Checking a proposed bound for a cluster–Ising model on a bow tie

Each site has a spin ½ with Pauli matrices X, Y, Z, and a string is a product of these. A bound on the lowest eigenvalue E₀ is claimed by adding the numbered lines. Is the proof sound, and is the claim true?
  (a) H = −X₁Z₂Z₃ − Z₁X₂Z₃ − 2Z₁Z₂X₃Z₄Z₅ − Z₃X₄Z₅ − Z₃Z₄X₅ + 2Z₁Z₂ + Z₁Z₃ + Z₂Z₃ + Z₃Z₄ + Z₃Z₅ + 2Z₄Z₅
    (1) 2Z₁Z₂ + Z₁Z₃ + Z₂Z₃ ≥ −2, as the strings commute, and their product keeps the three terms from all being negative
    (2) Z₃Z₄ + Z₃Z₅ + 2Z₄Z₅ ≥ −2, as one term is frustrated
    (3) −Z₁X₂Z₃ ≥ −1
    (4) −X₁Z₂Z₃ ≥ −1
    (5) −Z₃Z₄X₅ ≥ −1
    (6) −Z₃X₄Z₅ ≥ −1
    (7) −2Z₁Z₂X₃Z₄Z₅ ≥ −2
    Claim: E₀ ≥ −10
  (b) H = −X₁Z₂Z₃ − Z₁X₂Z₃ − Z₁Z₂X₃Z₄Z₅ − Z₃X₄Z₅ − Z₃Z₄X₅ − 4Z₁Z₂ − 4Z₁Z₃ − 4Z₂Z₃ − 4Z₃Z₄ − 4Z₃Z₅ − 4Z₄Z₅
    (1) −4Z₁Z₂ ≥ −4
    (2) −4Z₁Z₃ − X₁Z₂Z₃ ≥ −√17, as these anticommute
    (3) −Z₁X₂Z₃ − 4Z₂Z₃ ≥ −√17, as these anticommute
    (4) −Z₃X₄Z₅ ≥ −1
    (5) −Z₃Z₄X₅ − 4Z₄Z₅ ≥ −√17, as these anticommute
    (6) −4Z₃Z₅ − Z₁Z₂X₃Z₄Z₅ ≥ −√17, as these anticommute
    Claim: E₀ ≥ −5 − 4√17
  (c) H = −2X₁Z₂Z₃ − 2Z₁X₂Z₃ − 2Z₁Z₂X₃Z₄Z₅ − 2Z₃X₄Z₅ − 2Z₃Z₄X₅ − X₁X₂ − X₁X₃ − X₂X₃ − X₃X₄ − X₃X₅ − X₄X₅
    (1) −X₁X₂ − X₁X₃ − X₂X₃ ≥ −1, as one term is frustrated
    (2) −2Z₁X₂Z₃ ≥ −2
    (3) −2X₁Z₂Z₃ ≥ −2
    (4) −X₃X₄ − 2Z₃X₄Z₅ ≥ −√5, as these anticommute
    (5) −X₃X₅ − 2Z₁Z₂X₃Z₄Z₅ ≥ −√5, as these anticommute
    (6) −X₄X₅ − 2Z₃Z₄X₅ ≥ −√5, as these anticommute
    Claim: E₀ ≥ −5 − 3√5

Proved bounds are rounded outwards (lower ones down, upper ones up). Percentages come from the rounded numbers as printed.

(a) Line by line:
(1) (Z₁Z₂)(Z₁Z₃) = Z₂Z₃, so when the first two terms are negative the third is positive. The cheapest term to give up leaves −2.
(2) (Z₃Z₄)(Z₃Z₅) = Z₄Z₅, so when the first two terms are negative the third is positive. The cheapest term to give up leaves −2.
(3) (−Z₁X₂Z₃)² = 1, so the minimum is −1.
(4) (−X₁Z₂Z₃)² = 1, so the minimum is −1.
(5) (−Z₃Z₄X₅)² = 1, so the minimum is −1.
(6) (−Z₃X₄Z₅)² = 1, so the minimum is −1.
(7) (−2Z₁Z₂X₃Z₄Z₅)² = 4, so the minimum is −2.
The left sides add up to H. So the proof is sound, and E₀ ≥ −10.

For an upper bound, start from the state with Z₁X₂Z₃ = X₁Z₂Z₃ = Z₃Z₄X₅ = Z₃X₄Z₅ = Z₁Z₂X₃Z₄Z₅ = 1. With c = cos θ and s = sin θ, U = exp(iθG/2) has U†PU = cP + i·sPG if P anticommutes with G. Apply U in turn for
  G = Z₃Y₄, c₁ = 21/29, s₁ = −20/29
  G = Y₂Z₃, c₂ = 21/29, s₂ = −20/29
Only products of the fixed strings have nonzero means in the starting state, so ⟨X₁Z₂Z₃⟩ = ⟨Z₁X₂Z₃⟩ = c₂ = 21/29, ⟨Z₁Z₂X₃Z₄Z₅⟩ = 1, ⟨Z₃X₄Z₅⟩ = ⟨Z₃Z₄X₅⟩ = c₁ = 21/29, ⟨Z₁Z₂⟩ = s₂ = −20/29, ⟨Z₁Z₃⟩ = ⟨Z₂Z₃⟩ = ⟨Z₃Z₄⟩ = ⟨Z₃Z₅⟩ = 0, ⟨Z₄Z₅⟩ = s₁ = −20/29. This gives ⟨H⟩ = −21/29 − 21/29 − 2 − 21/29 − 21/29 + 2·(−20/29) + 2·(−20/29) = −222/29 ≤ −7.6551.

Hence −10 ≤ E₀ ≤ −7.6551, a gap of 31% of the trial energy's depth below the spectrum's mean (at 0). Numerically (uncertified) E₀ ≈ −7.7990, so the lower bound has 94% of the slack.

(b) Line by line:
(1) (−4Z₁Z₂)² = 16, so the minimum is −4.
(2) (−4Z₁Z₃ − X₁Z₂Z₃)² = 17, so the minimum is −√17.
(3) (−Z₁X₂Z₃ − 4Z₂Z₃)² = 17, so the minimum is −√17.
(4) (−Z₃X₄Z₅)² = 1, so the minimum is −1.
(5) (−Z₃Z₄X₅ − 4Z₄Z₅)² = 17, so the minimum is −√17.
(6) (−4Z₃Z₅ − Z₁Z₂X₃Z₄Z₅)² = 17, so the minimum is −√17.
The left sides add up to H − (−4Z₃Z₄), not to H. With the missing term bounded by its size, the argument proves only E₀ ≥ −4 − √17 − √17 − 1 − √17 − √17 − 4 = −9 − 4√17 ≥ −25.4925, against the claimed −5 − 4√17 ≈ −21.4924.

For an upper bound, take the uniform mixture with Z₁Z₂ = Z₁Z₃ = Z₃Z₄ = Z₃Z₅ = 1. Only products of the fixed strings have nonzero means, so ⟨X₁Z₂Z₃⟩ = ⟨Z₁X₂Z₃⟩ = ⟨Z₁Z₂X₃Z₄Z₅⟩ = ⟨Z₃X₄Z₅⟩ = ⟨Z₃Z₄X₅⟩ = 0, ⟨Z₂Z₃⟩ = ⟨Z₄Z₅⟩ = 1. This gives ⟨H⟩ = −4 − 4 − 4 − 4 − 4 − 4 = −24. That is below the claimed bound, so the claim is false.

Hence −25.4925 ≤ E₀ ≤ −24, a gap of 6.2% of the trial energy's depth below the spectrum's mean (at 0). Numerically E₀ ≈ −24.2821, so the lower bound has 81% of the slack.

(c) Line by line:
(1) (−X₁X₂)(−X₁X₃) = X₂X₃, so when the first two terms are negative the third is negative too. The least value is −3, not −1.
(2) (−2Z₁X₂Z₃)² = 4, so the minimum is −2.
(3) (−2X₁Z₂Z₃)² = 4, so the minimum is −2.
(4) (−X₃X₄ − 2Z₃X₄Z₅)² = 5, so the minimum is −√5.
(5) (−X₃X₅ − 2Z₁Z₂X₃Z₄Z₅)² = 5, so the minimum is −√5.
(6) (−X₄X₅ − 2Z₃Z₄X₅)² = 5, so the minimum is −√5.
The left sides add up to H. With line (1) corrected, the argument proves only E₀ ≥ −3 − 2 − 2 − √5 − √5 − √5 = −7 − 3√5 ≥ −13.7083, against the claimed −5 − 3√5 ≈ −11.7082.

For an upper bound, start from the state with Z₁X₂Z₃ = X₁Z₂Z₃ = Z₃Z₄X₅ = Z₃X₄Z₅ = Z₁Z₂X₃Z₄Z₅ = 1. Apply U in turn for
  G = Z₃Y₄, c₁ = 24/25, s₁ = −7/25
  G = Y₁Z₃, c₂ = 24/25, s₂ = −7/25
Then ⟨X₁Z₂Z₃⟩ = ⟨Z₁X₂Z₃⟩ = c₂ = 24/25, ⟨Z₁Z₂X₃Z₄Z₅⟩ = 1, ⟨Z₃X₄Z₅⟩ = ⟨Z₃Z₄X₅⟩ = c₁ = 24/25, ⟨X₁X₂⟩ = −s₂ = 7/25, ⟨X₁X₃⟩ = ⟨X₂X₃⟩ = ⟨X₃X₄⟩ = ⟨X₃X₅⟩ = 0, ⟨X₄X₅⟩ = −s₁ = 7/25. This gives ⟨H⟩ = −2·(24/25) − 2·(24/25) − 2 − 2·(24/25) − 2·(24/25) − 7/25 − 7/25 = −10.24. That does not contradict the claim.

On any set of mutually anticommuting strings P, Σ⟨P⟩² ≤ 1, because the operator Σ⟨P⟩P has the mean Σ⟨P⟩² and squares to that same number. These inequalities can be added with weights. The weighted sets
  1 × {Z₁X₂Z₃, X₁X₂}
  5 × {Z₁X₂Z₃, X₂X₃}
  4 × {X₁Z₂Z₃, X₁X₂}
  2 × {X₁Z₂Z₃, X₁X₃}
  5 × {Z₃Z₄X₅, X₃X₅}
  1 × {Z₃Z₄X₅, X₄X₅}
  2 × {Z₃X₄Z₅, X₁X₃}
  4 × {Z₃X₄Z₅, X₄X₅}
  1 × {Z₁Z₂X₃Z₄Z₅, X₁X₃}
  5 × {Z₁Z₂X₃Z₄Z₅, X₃X₄}
add up to 6⟨X₁Z₂Z₃⟩² + 6⟨Z₁X₂Z₃⟩² + 6⟨Z₁Z₂X₃Z₄Z₅⟩² + 6⟨Z₃X₄Z₅⟩² + 6⟨Z₃Z₄X₅⟩² + 5⟨X₁X₂⟩² + 5⟨X₁X₃⟩² + 5⟨X₂X₃⟩² + 5⟨X₃X₄⟩² + 5⟨X₃X₅⟩² + 5⟨X₄X₅⟩² ≤ 30. By Cauchy–Schwarz, with each squared coupling divided by its coefficient in that sum,
  ⟨H⟩² ≤ 30·(4/6 + 4/6 + 4/6 + 4/6 + 4/6 + 1/5 + 1/5 + 1/5 + 1/5 + 1/5 + 1/5) = 136,
so E₀ ≥ −2√34 ≥ −11.6620. The claim is true, though its proof was not sound.

Hence −11.6620 ≤ E₀ ≤ −10.24, a gap of 14% of the trial energy's depth below the spectrum's mean (at 0). Numerically E₀ ≈ −10.6210, so the lower bound has 73% of the slack.